Certifying the spin gap of a C₁₂H₁₂ non-Kekulé diradical with one pentagon in the Hubbard model

The molecule is C₁₂H₁₂, with the SMILES [CH2]C(=C)C([CH2])=C1C=CC=C1C=C. Its 12 carbons, numbered in that order, have one π orbital each, and the 12 bonds are 1–2–3, 4–5, 6–7–…–12, 2–4, 4–6 and 6–10. The Hamiltonian is H = −t Σ hᵢⱼ + U Σ nᵢ↑nᵢ↓, where hᵢⱼ = Σσ (c†ᵢσ cⱼσ + h.c.) hops along a bond. Here t = 1 and U = 2, so energies are in units of t.

For 12 π electrons in this finite lattice model, E(S) is the lowest energy with total spin S. Which spin lies lowest, and by how much?

Bounds are rounded outwards (lower ones down, upper ones up). Gaps and ratios come from the rounded numbers.

The Hückel levels are −2.343, −1.833, −1.272, −1, −0.471, −0.365, 0, 0.673, 1, 1.564, 1.814 and 2.233, so 12 free electrons close a shell below a gap of 0.365. Atom by atom, the frontier orbitals are (0.10, 0.04, 0.10, −0.18, −0.50, 0.39, −0.05, −0.41, −0.10, 0.38, −0.16, −0.44) at −0.365 and (0.71, 0, −0.71, 0, 0, 0, 0, 0, 0, 0, 0, 0) at 0. The odd ring on atoms 6, 7, 8, 9 and 10 puts the graph outside Lieb's theorem. The table has the first four of the seven possible spins.

S | multiplets | free electrons | E(S) ≤ (Lanczos vector)
0 | 226,512 | −14.57 | −9.4402
1 | 382,239 | −14.20 | −9.4233
2 | 196,625 | −13.06 | −8.7158
3 | 44,044 | −11.06 | −7.3729

The trial states suggest Δ = E(1) − E(0) ≈ 0.0169, but a positive lower bound on Δ needs a lower bound on E(1) above −9.4402. We minimize ⟨H⟩ over moments for which ⟨A†B⟩ is a positive semidefinite matrix, and verify the dual solution in interval arithmetic. The sector enters as ⟨A†Z⟩ = 0 for Z = Σnᵢ − 12 and the total Sᶻ − S and S⁺, which annihilate a multiplet's top state. Moments are averaged over the symmetry (1↔3). Rung 0 draws A and B from 1, cᵢσ, nᵢ, nᵢ↑nᵢ↓, cᵢ↑cᵢ↓ and the spins Sᵢ, and each later rung adds a family, all together with adjoints, spin-rotated images and i ↔ j.

rung | added | moments | seconds | E(0) ≥ | E(1) ≥ | Δ ≥ | Δ ≤
0 | – | 413 and 758 | 1.1 | −14.1253 | −14.1243 | −4.6841 | 4.7020
1 | nᵢ↓cᵢ↑ on the 12 atoms | 580 and 1092 | 1.8 | −10.3062 | −10.0413 | −0.6011 | 0.8829
2 | Sᶻᵢcⱼ↑ + S⁻ᵢcⱼ↓ on the 12 bonds | 1189 and 2353 | 9.2 | −9.8319 | −9.7075 | −0.2673 | 0.4086
3 | nᵢcⱼ↑ on the 12 bonds | 2140 and 4284 | 42 | −9.8003 | −9.6767 | −0.2365 | 0.3770

No rung proves Δ > 0: the last leaves 0.2534 between the bounds on E(1), which is 15 times the expected gap. The differences of each rung's two lower bounds, 0.2649, 0.1244 and 0.1236 from rung 1 on, are only estimates. At rung 1, a rotation-invariant mixture with only ⟨S²⟩ ≥ 2 has 580 moments and gives E(1) ≥ −10.3062, a loss of 0.2649. Keeping Sᶻ = 1 but dropping the condition on S⁺ gives −10.0413, with no loss at these digits.

Some uncertified moments at rung 3, beside the symmetry-averaged trial states', are:

moment | S = 0, optimum | S = 0, trial | S = 1, optimum | S = 1, trial
⟨Sᶻ₁⟩ | 0.000 | 0.000 | 0.276 | 0.285
⟨Sᶻ₂⟩ | 0.000 | 0.000 | −0.053 | −0.062
⟨Sᶻ₄⟩ | 0.000 | 0.000 | 0.003 | −0.013
⟨Sᶻ₅⟩ | 0.000 | 0.000 | 0.112 | 0.122
⟨Sᶻ₆⟩ | 0.000 | 0.000 | 0.060 | 0.096
⟨Sᶻ₇⟩ | 0.000 | 0.000 | 0.056 | −0.036
⟨Sᶻ₈⟩ | 0.000 | 0.000 | 0.062 | 0.147
⟨Sᶻ₉⟩ | 0.000 | 0.000 | 0.052 | −0.046
⟨h₁₂⟩ | 1.189 | 1.209 | 1.191 | 1.216
⟨h₂₄⟩ | 0.776 | 0.713 | 0.759 | 0.685
⟨h₄₅⟩ | 1.373 | 1.344 | 1.335 | 1.398
⟨h₄₆⟩ | 0.917 | 0.967 | 0.939 | 0.925
⟨h₆₇⟩ | 1.083 | 1.168 | 1.076 | 1.264
⟨h₆,₁₀⟩ | 0.847 | 0.610 | 0.838 | 0.615
⟨h₇₈⟩ | 1.172 | 1.222 | 1.157 | 1.104
⟨h₈₉⟩ | 1.152 | 1.026 | 1.165 | 1.144
electrons per orbital at −1.000 | 1.889 | 1.875 | 1.887 | 1.899
electrons per orbital at −0.471 | 1.564 | 1.848 | 1.507 | 1.850
electrons per orbital at −0.365 | 1.347 | 1.021 | 1.289 | 1.018
electrons per orbital at 0.000 | 0.940 | 1.000 | 0.999 | 1.000

For other values of U the first rungs give these lower bounds on Δ.

U | E(0) ≤ | E(1) ≤ | difference | rung 1 | rung 2
1 | −11.627 | −11.580 | 0.047 | −0.185 | −0.061
4 | −6.474 | −6.441 | 0.033 | −1.072 | −0.469
8 | −3.707 | −3.681 | 0.026 | −1.097 | −0.439
16 | −1.931 | −1.917 | 0.014 | −0.727 | −0.258